Quantum Max Cut on a graph with 7 vertices and 11 edges

On 7 qubits, hᵢⱼ = (1 − SWAPᵢⱼ)/2 projects on a singlet. Bound the top eigenvalue λ of Σ hᵢⱼ over the 11 edges 1–2, 1–5, 2–3, 2–7, 3–4, 4–5, 4–6, 4–7, 5–6, 5–7, 6–7.

Bounds are rounded outwards (lower ones down, upper ones up). Percentages come from the printed bounds, and the share of λ that the matching achieves is rounded down.

Any state's score bounds λ from below. A maximum cut, {1,3,6,7} | {2,4,5}, misses 4–5, 6–7, and scores 9/2 as a product state. Singlets on the matching 2–7, 3–4, 5–6 leave 1/4 on the other edges, and score 3 + 8/4 = 5.

From above, a star of d edges has Σh ≤ (d+1)/2, so the positive parts of 2⟨h⟩ − 1 form a fractional matching. Its dual, yᵢ + yⱼ ≥ 1 with y = 1/2 on every vertex, gives λ ≤ (11 + 3.5)/2 = 7.25.

Squares of Hermitian operators are nonnegative, and expand by h² = h and {hᵢⱼ, hᵢₖ} = (hᵢⱼ + hᵢₖ − hⱼₖ)/2. Images are under (1 3)(4 5).
  (4 − 2h₁₂ − 3h₁₅)² = 16 − 9h₁₂ − 12h₁₅ − 3h₂₅, weight 31, 2 images
  (9 − 4(h₁₂ + h₂₃) − 5h₂₇)² = 81 − 38(h₁₂ + h₂₃) − 45h₂₇ − 8h₁₃ − 10(h₁₇ + h₃₇), weight 16
  (10 − 5(h₁₅ + h₅₆) − 4(h₄₅ + h₅₇))² = 100 − 42.5(h₁₅ + h₅₆) − 36(h₄₅ + h₅₇) − 10(h₁₄ + h₁₇ + h₄₆ + h₆₇) − 12.5h₁₆ − 8h₄₇, weight 12, 2 images
  (9 − 4h₂₇ − 3(h₄₇ + h₅₇) − 5h₆₇)² = 81 − 34h₂₇ − 27(h₄₇ + h₅₇) − 40h₆₇ − 6(h₂₄ + h₂₅) − 10h₂₆ − 4.5h₄₅ − 7.5(h₄₆ + h₅₆), weight 5
  (3 − 2(h₄₆ + h₄₇ + h₆₇))² = 9 − 6(h₄₆ + h₄₇ + h₆₇), weight 37, 2 images
The weighted sum is ≥ 0, with constant 2×31×16 + 16×81 + 2×12×100 + 5×81 + 2×37×9 = 5759. Dropping non-edges, each coefficient of −h should reach 887:
  1–2, 2–3: 31×9 + 16×38 = 887
  1–5, 3–4: 31×12 + 12×42.5 = 882, short by 5 each
  2–7: 16×45 + 5×34 = 890
  4–5: 2×12×36 + 5×4.5 = 886.5, short by 0.5
  4–6, 5–6: 12×10 + 12×42.5 + 5×7.5 + 37×6 = 889.5
  4–7, 5–7: 12×8 + 12×36 + 5×27 + 37×6 = 885, short by 2 each
  6–7: 2×12×10 + 5×40 + 2×37×6 = 884, short by 3
Since h ≤ 1, λ ≤ (5759 + 17.5)/887 < 6.5125.

Diagonalization certifies 5.98700 ≤ λ ≤ 5.98701. Measured from the lower end, the stars are 21% off and these squares 8.8%. At level k of a hierarchy, a semidefinite program finds the best sum of squares of degree-k polynomials in Paulis or swaps:
  Pauli level 1 (13 moments): λ ≤ 8.0001, 34% off
  swap level 1 (70 moments): λ ≤ 6.0773, 1.5% off
  Pauli level 2 (70 moments): λ ≤ 6.0186, 0.53% off
  swap level 2 (127 moments, 0.6 s): λ ≤ 5.98701, <0.001% off

Uncertified ⟨h⟩ at swap level 1 (in brackets, the top eigenstate), for one edge of each symmetry class: 0.61 (0.60) on 1–2, 0.78 (0.75) on 1–5, 0.70 (0.73) on 2–7, 0.20 (0.12) on 4–5, 0.51 (0.58) on 4–6, 0.52 (0.59) on 4–7, 0.34 (0.10) on 6–7. The relaxation puts 7.642 on the 21 pairs within {1…7}, where a total spin ≥ 1/2 allows (7 − 1)(7 + 3)/8 = 7.5. That constraint alone gives 6.0321, closing 50% of the gap.

Total spin 7/2 scores 0. For each lower total spin S, the top eigenvalue, and its bound from swap level 1 with ⟨hS²⟩ = S(S+1)⟨h⟩ imposed:
  S = 5/2, irrep [6,1], dimension 7 − 1 = 6: x/2 ≈ 2.809, where x² − 9x + 19 = 0; bound 2.810
  S = 3/2, irrep [5,2], dimension 21 − 7 = 14: 4.754; bound 4.863
  S = 1/2, irrep [4,3], dimension 35 − 21 = 14: 5.987; bound 6.032
Only S = 1/2 has a bound reaching λ.

By the printed squares alone, the matching achieves 5/6.5125 ≥ 76.7% of λ.